Order of two Bloch levels at M in a tetragonal lattice with space group P4₂/mnm

A particle in the infinite continuum has H = −∇² + V, with

V = 0.6 C₁ − 0.6 C₂ − 0.6 C₃
C₁ = cos 2z
C₂ = cos x cos z + cos y cos z
C₃ = sin x sin y cos z

The coordinates are the phases bᵢ·r of the cell's reciprocal basis, so ∇² = ∂x² + ∂y² + 0.25∂z², with energies in units of ħ²b₁²/2m. Reciprocal vectors G = (h, j, l) have integer entries, and |G|² = h² + j² + 0.25l².

At Bloch vector k = (1/2, 1/2, 0), sector A is even under (x, y, z) → (y, x, z) and (x, y, −z), and odd under (−y, −x, z). Sector B is even under (y, x, z), and odd under (x, y, −z) and (−y, −x, z). Bound their lowest levels, E_A and E_B, and Δ = E_B − E_A.

Bounds are rounded outwards (lower ones down, upper ones up), and each term in a sum's upper bound is rounded up. Percentages, and bounds on Δ for this V, come from the printed numbers.

Term by term V ≥ −(0.6×1 + 0.6×2 + 0.6×1) = −2.4, and subdividing the cell proves V ≥ v = −0.901.

Sector A has symmetrized waves of kinetic energy 0.5, 0.75, 1.5, …, of which six are needed.

function | kinetic energy t | mean square
f₁ = sin(x/2 + y/2) | 0.5 | 1/2
f₂ = sin(x/2 + y/2) cos z | 0.75 | 1/4
f₃ = sin(x/2 + y/2) cos 2z | 1.5 | 1/4
f₄ = sin(3x/2 + y/2) cos z + sin(x/2 + 3y/2) cos z | 2.75 | 1/2
f₅ = sin(3x/2 − y/2) cos z − sin(x/2 − 3y/2) cos z | 2.75 | 1/2
f₆ = sin(3x/2 + 3y/2) cos z | 4.75 | 1/4

C₁f₁ = f₃
C₂f₁ = (1/2) f₄
C₃f₁ = (1/4) f₂ + (1/4) f₅ − (1/4) f₆
Vf₁ = −0.15 f₂ + 0.6 f₃ − 0.3 f₄ − 0.15 f₅ + 0.15 f₆

So f₁ has energy θ = 0.5, and squared couplings (after normalization) w₂ = 0.15²/2 = 0.01125, w₃ = 0.6²/2 = 0.18, w₄ = 0.3² = 0.09, w₅ = 0.15² = 0.0225 and w₆ = 0.15²/2 = 0.01125. W = V − v is nonnegative with mean 0.901 in f₁, so Cauchy–Schwarz gives W ≥ |Wf₁⟩⟨Wf₁|/⟨f₁, Wf₁⟩ (Aronszajn). This rank-one term lifts the lowest level of −∇² + v from −0.401 to at least E, for any E between that and the next level, −0.151, at which Σ w/(t + v − E) ≤ 0.901²/(E + 0.401) − 0.901. At E = −0.16 the left side is 0.01125/0.009 + 0.18/0.759 + 0.1125/2.009 + 0.01125/4.009 ≤ 1.250 + 0.238 + 0.056 + 0.003 = 1.547 and the right is at least 2.467, so E_A ≥ −0.16. V averages 0 in f₃, so f₁ + u f₃ has energy (0.5 + 0.6 u + 0.75 u²)/(1 + 0.5 u²), and u = −0.52 gives E_A ≤ 0.35.

Sector B starts at t = 0.75, 1.5, 2.75, …, of which six are needed.

function | t | mean square
g₁ = sin(x/2 + y/2) sin z | 0.75 | 1/4
g₂ = sin(x/2 + y/2) sin 2z | 1.5 | 1/4
g₃ = sin(x/2 + y/2) sin 3z | 2.75 | 1/4
g₄ = sin(3x/2 + y/2) sin 2z + sin(x/2 + 3y/2) sin 2z | 3.5 | 1/2
g₅ = sin(3x/2 − y/2) sin 2z − sin(x/2 − 3y/2) sin 2z | 3.5 | 1/2
g₆ = sin(3x/2 + 3y/2) sin 2z | 5.5 | 1/4

C₁g₁ = −(1/2) g₁ + (1/2) g₃
C₂g₁ = (1/4) g₄
C₃g₁ = (1/8) g₂ + (1/8) g₅ − (1/8) g₆
Vg₁ = −0.3 g₁ − 0.075 g₂ + 0.3 g₃ − 0.15 g₄ − 0.075 g₅ + 0.075 g₆

Here θ = 0.75 − 0.3 = 0.45, and w₂ = 0.075² = 0.005625, w₃ = 0.3² = 0.09, w₄ = 0.15²×2 = 0.045, w₅ = 0.075²×2 = 0.01125 and w₆ = 0.075² = 0.005625. Now W has mean 0.601, and E = 0.35 lies between −0.151 and 0.599. The sum is 0.005625/0.249 + 0.09/1.499 + 0.05625/2.249 + 0.005625/4.249 ≤ 0.023 + 0.061 + 0.026 + 0.002 = 0.112, against 0.601²/0.501 − 0.601 ≥ 0.119, so E_B ≥ 0.35. V averages 0 in g₃, so g₁ + u g₃ has energy (0.45 + 0.6 u + 2.75 u²)/(1 + u²), and u = −0.13 gives E_B ≤ 0.42.

So far 0 ≤ Δ ≤ 0.58, which leaves the order open. Now let P project on a sector's n functions of least kinetic energy, listed above or not. Ritz's upper bound ignores the rest. Schur's lower bound keeps the couplings to them, but lowers V to −0.901 among them. Aronszajn's lowers W = V + 0.901 ≥ 0 to WP(PWP)⁻¹PW, and also bounds the second level, which Temple's inequality needs.

sector | n | Ritz (upper) | Schur | Aronszajn | Temple | (upper − best lower)/splitting | time
A | 1 | 0.50 | −0.18 | −0.16 | no bound | 776% | 7 ms
A | 3 | 0.337 | 0.289 | 0.293 | 0.168 | 52% | 4 ms
A | 8 | 0.3125 | 0.3048 | 0.3053 | 0.2692 | 8.5% | 4 ms
A | 20 | 0.30704 | 0.30679 | 0.30680 | 0.30463 | 0.28% | 5 ms
A | 45 | 0.3068334 | 0.3068322 | 0.3068322 | 0.3068117 | 0.0014% | 8 ms
B | 1 | 0.450 | 0.342 | 0.357 | −0.463 | 109% | 6 ms
B | 5 | 0.408 | 0.386 | 0.387 | 0.356 | 25% | 4 ms
B | 11 | 0.3933 | 0.3915 | 0.3916 | 0.3855 | 2.0% | 8 ms
B | 27 | 0.3918813 | 0.3918740 | 0.3918741 | 0.3918123 | 0.0085% | 7 ms
B | 62 | 0.39187468 | 0.39187466 | 0.39187466 | 0.39187452 | 2.4×10⁻⁵% | 14 ms

Hence 0.08504126 ≤ Δ ≤ 0.08504248, and A is lower. Among all the levels at this k (uncertified), E_A is shared by bands 3 and 4 and E_B is shared by bands 7 and 8.

First-order perturbation theory gives Δ = −0.05, with the wrong sign. Second order gives 0.5 − 0.01125/0.25 − 0.18/1 − 0.1125/2.25 − 0.01125/4.25 ≈ 0.2224 for A, which is provably too low, by about 99% of |Δ|. For B it gives 0.45 − 0.005625/0.75 − 0.09/2 − 0.05625/2.75 − 0.005625/4.75 ≈ 0.3759, which is provably too low, by about 19% of |Δ|.

By Hellmann–Feynman, ⟨C⟩ is a level's slope in that term's amplitude. Every term has mean 0 in f₁. The means in the converged states are uncertified, and the last column is proved.

term | mean in state A | in g₁ | in state B | Δ without the term
C₁ | −0.42 | −1/2 | −0.61 | [0.322, 0.323]
C₂ | 0.07 | 0 | 0.04 | [0.0767, 0.0768]
C₃ | 0.06 | 0 | 0.03 | [0.0765, 0.0766]